Extinction rate of a population with dormancy

Each site of an infinite chain is empty (0) or holds a particle (active, A, or dormant, D). Strings of adjacent sites change as follows:
A → 0 at rate 1
A → D at rate 1.5
D → A at rate 0.5
A0 → AA and 0A → AA at rate 0.5 each
AA → AD and AA → DA at rate 2 each
Bound the gap α above the empty state: the supremum of the rates at which the mean particle number decays exponentially from every finite start.

Bounds are rounded outwards (lower ones down, upper ones up). The percentage width comes from the printed bounds.

Let [w] count the occurrences of a pattern w, with * for any site, and let a prime denote the expected rate of change. Empty sites can be eliminated, as in [A0] = [A] − [AA] − [AD]. Then
[A]′ = −1.5[A] + 0.5[D] − 5[AA] − 0.5[AD] − 0.5[DA]
[D]′ = 1.5[A] − 0.5[D] + 4[AA]

Lower bounds. These equations need not close. It is enough to find a combination F, at least a multiple of the particle number, with F′ ≤ −γF in every finite configuration; then α ≥ γ.
- F = [A] + [D] has F′ = −[AA] − 0.5[AD] − 0.5[DA]. On the configurations A, D, AA, AD, DA, DD, −F′/F is 0, 0, 0.50, 0.25, 0.25, 0. In general −F′ = [AA] + 0.5[AD] + 0.5[DA] ≥ 0, which does not show decay.

Upper bounds. Ending the process once its particles span more than 2 sites only speeds the decay. The shapes A, D, AA, AD, DA, DD then have the generator G = [[−3.5,1.5,1,0,0,0], [0.5,−0.5,0,0,0,0], [2,0,−10,3.5,3.5,0], [0,1,0.5,−3.5,0,1.5], [0,1,0.5,0,−3.5,1.5], [0,0,0,0.5,0.5,−1]]. The vector f = (51, 75, 58, 67, 67, 80) has −Gf = (8, 12, 9, 10.5, 10.5, 13) ≤ 0.163f, so α ≤ 0.163. Widths 1, 2, 3, 5, 7 with f optimized give 0.268, 0.160, 0.114, 0.0838, 0.0761 (the last in 2 s).

An F with F′ ≥ −γF likewise gives α ≤ γ. Linear programs over the patterns up to each length, verified in integers, give:
length | α ≥ | α ≤ | seconds
1 | none | 0.178 | 0.2
2 | 0.0679 | 0.104 | 0.2
3 | 0.0721 | 0.0852 | 0.3
4 | 0.0727 | 0.0789 | 0.7
5 | 0.0729 | 0.0760 | 8

So 0.0729 ≤ α ≤ 0.0760, a width of 4.1% of the upper bound. Of the lengths tried, 2 is the first to prove exponential extinction.